Two protons and three neutrons in the 0d3/2 shell with a Gaussian force: bounds on the lowest T = 1/2 level

Two protons and three neutrons occupy one j = 3/2 orbit, a finite basis of 8 states, as in the simplest model of ³⁷Ar on a ³²S core. In MeV,
H = −2 n₀ − 2.69 n₁ − 1.14 n₂ − 3.71 n₃,
where n_J counts the pairs of angular momentum J = 0, …, 3 (isospin 1 for even J, 0 for odd). The pair energies come, scaled and rounded, from an attraction ∝ exp(−r²/μ²) that acts only in even partial waves, with μ = 2 in units of the oscillator length. Bound E, the lowest of the four levels with isospin T = 1/2 and any total spin I.

After allowing for any numerical error, bounds are rounded outwards (lower ones down, upper ones up). Gaps and percentages come from the printed numbers.

⟨H⟩ depends only on the mean n_J ≥ 0, so minimizing it under any conditions that every state obeys bounds E from below. There are 5·4/2 = 10 pairs, so E ≥ 10·(−3.71) = −37.1. Written as a sum over pairs, T² fixes Y = n₀ + n₂ at T(T + 1)/2 + 3·5·3/8 = 6. These sum rules give −26.84, at n₀ = 6 and n₃ = 4.

The square of the rank-k multipole operator (k = 1, …, 3) can't be negative. Recoupled into pairs, it is G_k = 5 + 2 Σ R_k(J) n_J ≥ 0, with R_k(J) = −4(−1)^J{3/2 3/2 J; 3/2 3/2 k} (a 6j symbol). The isovector one (k ≥ 1) is G′_k = 15 + 2 (Σ_(J even) − 3 Σ_(J odd)) R_k(J) n_J ≥ 0. The three holes form pairs too. In a channel of w = 2J + 1 (singlet) or 3(2J + 1) (triplet) states, reordering the operators counts h_J = n_J + w(1 − 2·5/8) ≥ 0 of them, so n₀ ≥ 3/4, n₁ ≥ 3/4, n₂ ≥ 15/4 and n₃ ≥ 7/4. The SO(5) quasi-spin Casimir gives n₀ = [(5 − v)(9 − v)/4 + t(t + 1) − 3/4]/4 at seniority v and reduced isospin t. State counting allows (v, t) = (1, 1/2) and (3, 1/2), with n₀ = 2 and 3/4, so n₀ ≤ 2.

Of these 11 inequalities the minimum violates six. Each step imposes the violated one that raises the bound most. Only the closest runners-up are named.
1. G₃ = 5 − (70 n₀ − 42 n₁ + 14 n₂ − 2 n₃)/35 is −6.77 there. Imposing G₃ ≥ 0 gives E ≥ −23.21, at n₀ = 99/56, n₂ = 237/56 and n₃ = 4. In its place, n₀ ≤ 2 would give −23.40, n₂ ≥ 15/4 would give −23.62 and G′₁ (which was −11) would give −25.39.
2. Imposing n₁ ≥ 3/4 gives E ≥ −22.90, at n₀ = 129/56, n₁ = 3/4, n₂ = 207/56 and n₃ = 13/4. In its place, G′₁ (which was −4.6) would give −22.93.
3. Imposing n₀ ≤ 2 gives E ≥ −22.64, at n₀ = 2, n₁ = 3/4, n₂ = 4 and n₃ = 13/4. In its place, n₂ ≥ 15/4 would give −22.85.
Now all 11 hold, and G₃ is no longer tight. The linear program's multipliers give a certificate, in which no term after the first is negative in this sector. Using Σ n_J = 10,
H = −22.635 + 1.02 h₁ + 0.86 (2 − n₀) + 2.57 (Y − 6) ≥ −22.635.
Leaving out one group at a time, the linear program falls to −22.85 without seniority and to −22.77 without the hole pairs, and can spare the G′_k, the even-rank G_k or the odd-rank G_k.

Trial states in this sector bound E from above. The best T = 1/2 vector in 5 determinants (6 ms), with n_J ≈ 2.00, 1.20, 4.00, 2.80, gives E ≤ −22.17. (The state of seniority 1 does as well, to two decimals.) The best vector's excess of 0.47 MeV over −22.64 comes from the certificate's terms (multiplier times value in the unrounded state), led by 1.02·0.450 for h₁ (98%). The other 2% is rounding.

For O of the form a†a†a† (T1) or a†a†a (T2), the three-body terms of O†O + OO† ≥ 0 cancel, which leaves 14 matrix conditions on the n_J, of size ≤ 4. Step 3 violates four, above all T2 at rank 3/2 and isospin 1/2. That one implies −14 n₀ + 46 n₁ + 3 n₂ − 9 n₃ ≥ 0, where step 3 has −11, and this cut alone gives −22.44. With all 14, a minimum (uncertified) has n_J ≈ 2.00, 0.97, 4.00, 3.03.
conditions | E ≥ | gap | time
sum rules | −26.84 | 182% | <1 ms
linear program | −22.64 | 18% | <1 ms
+ T1 | −22.44 | 11% | 10 ms
+ T2 | −22.42 | 9.7% | 30 ms
Gaps to the upper bound are shares of the 2.57 MeV spread of the pair energies. So −22.42 ≤ E ≤ −22.17 MeV, with the lower bound from the T2 row, whose own certificate isn't printed.

At fixed I, Σ J(J + 1) n_J is fixed too, and each spin gets its own two lower bounds and upper bound.
I | levels | linear program | + T1, T2 | E ≤
1/2 | 1 | −20.03 | −20.03 | −20.02
3/2 | 1 | −22.18 | −22.18 | −22.17
5/2 | 1 | −20.85 | −20.85 | −20.84
7/2 | 1 | −21.56 | −21.56 | −21.55
The lowest T = 1/2 level lies at or below −22.17. Run on all 4 possible spins, the linear program proves that it has I = 3/2, the least bound among the rest being −21.56 at I = 7/2. The least of all the spins' bounds, at I = 3/2, sharpens the result to E ≥ −22.18 MeV.